Seven quantum particles joined as a network of 8 bonds: bounds from springs

Seven distinguishable particles of mass 1 move in the three-dimensional continuum at zero total momentum. They are bonded along 12, 23, 26, 27, 34, 36, 37, 45, and H = Σpᵢ²/2mᵢ + Σ_bonds v(r), with ħ = 1. Bound the ground-state energy E for v = √r and v = r.

Bounds are rounded outwards (lower ones down, upper ones up), and the constants in their formulas in the safe direction. Percentages come from the printed numbers.

If the kinetic energy is at least Σap², with each p conjugate to its bond, then E is at least the sum of the lowest levels e(a) of ap² + v. The naive split divides each particle's 1/2m equally among its bonds. Any springs kr²/2 on the bonds give a split that wastes nothing: if their ground state has ⟨r²⟩ = (3/2)D on a bond, then a = kD²/2 and p = Σₗ⟨rₗ·r⟩pₗ/⟨r²⟩ (optimized Hall–Post). In the tables D, a and e are rounded down in turn, and sums count each bond of a row. For k = 1 the normal modes' z = ω² solve (z − 2)(z⁵ − 14z⁴ + 69z³ − 142z² + 115z − 28) = 0, and are 0.422, 1.07, 2, 2.45, 4.77, 5.28, so Σω = ΣD ≈ 9.15.
bonds | naive a | D | a
12 | 1/2 + 1/8 = 5/8 | 1.30563 | 0.85233
23 | 1/8 + 1/8 = 1/4 | 0.94549 | 0.44697
26, 27 | 1/8 + 1/4 = 3/8 | 1.07908 | 0.58220
34 | 1/8 + 1/4 = 3/8 | 1.23207 | 0.75899
36, 37 | 1/8 + 1/4 = 3/8 | 1.07652 | 0.57944
45 | 1/4 + 1/2 = 3/4 | 1.35389 | 0.91650

For v = √r, scaling gives e(a) ≥ 1.83339 a^(1/5). The best springs obey k ∝ 1/D^(3/4), solved by iteration (0.06 s) and rounded.
bond | naive e | e at k = 1 | tuned k | D | a | e
12 | 1.668 | 1.77572 | 0.72 | 1.52478 | 0.83698 | 1.76928
23 | 1.389 | 1.56066 | 1 | 0.97977 | 0.47997 | 1.58306
26 (×2) | 1.506 | 1.64539 | 0.89 | 1.13855 | 0.57685 | 1.64235
34 | 1.506 | 1.73501 | 0.76 | 1.40529 | 0.75043 | 1.73107
36 (×2) | 1.506 | 1.64382 | 0.9 | 1.13309 | 0.57775 | 1.64286
45 | 1.730 | 1.80169 | 0.68 | 1.63627 | 0.91030 | 1.79925
Summing over bonds gives E ≥ 12.317 (naive), 13.45150 (k = 1) and 13.45308 (tuned k). Parabolas α + 0.208 kr²/2 that touch v lie above it, so envelope theory gives Σα + (3/2)Σω ≤ 8.540 + 12.487 × √0.208, and E ≤ 14.235. A Gaussian with variances sD has ⟨H⟩ ≤ 3.1217/s + 10.428 s^(1/4), so E ≤ 13.514 at s = 1.16. Write it as exp(−ρ²/4s). Any function of this hyperradius ρ sees at most −0.69372∇² + 5.1162 √ρ in 18 dimensions, the operator that reproduces those terms, so E ≤ 13.501.
Thus 13.45308 ≤ E ≤ 13.501. Relative to the best upper bound, the three splits fall short by 8.8%, 0.37% and 0.35%, and the envelope misses by 5.4%. Tuning the springs closes 3% of the gap left at k = 1.

For v = r, scaling gives e(a) ≥ 2.3381 a^(1/3). The best springs obey k ∝ 1/√D, solved by iteration (0.06 s) and rounded.
bond | naive e | e at k = 1 | tuned k | D | a | e
12 | 1.999 | 2.21682 | 0.82 | 1.43406 | 0.84317 | 2.20885
23 | 1.472 | 1.78767 | 1 | 0.96748 | 0.46800 | 1.81528
26 (×2) | 1.686 | 1.95233 | 0.93 | 1.11662 | 0.57978 | 1.94962
34 | 1.686 | 2.13275 | 0.85 | 1.33209 | 0.75414 | 2.12820
36 (×2) | 1.686 | 1.94924 | 0.93 | 1.11380 | 0.57685 | 1.94633
45 | 2.124 | 2.27112 | 0.8 | 1.51092 | 0.91315 | 2.26835
Summing over bonds gives E ≥ 14.025 (naive), 16.21150 (k = 1) and 16.21258 (tuned k). Parabolas α + 0.782 kr²/2 that touch v lie above it, so envelope theory gives Σα + (3/2)Σω ≤ 5.721 + 12.950 × √0.782, and E ≤ 17.173. A Gaussian with variances sD has ⟨H⟩ ≤ 3.2374/s + 14.025 √s, so E ≤ 16.260 at s = 0.597. Functions of its hyperradius see at most −0.71943∇² + 3.3520 ρ in 18 dimensions, so E ≤ 16.250.
Thus 16.21258 ≤ E ≤ 16.250. Relative to the best upper bound, the three splits fall short by 14%, 0.24% and 0.23%, and the envelope misses by 5.7%. Tuning the springs closes 3% of the gap left at k = 1.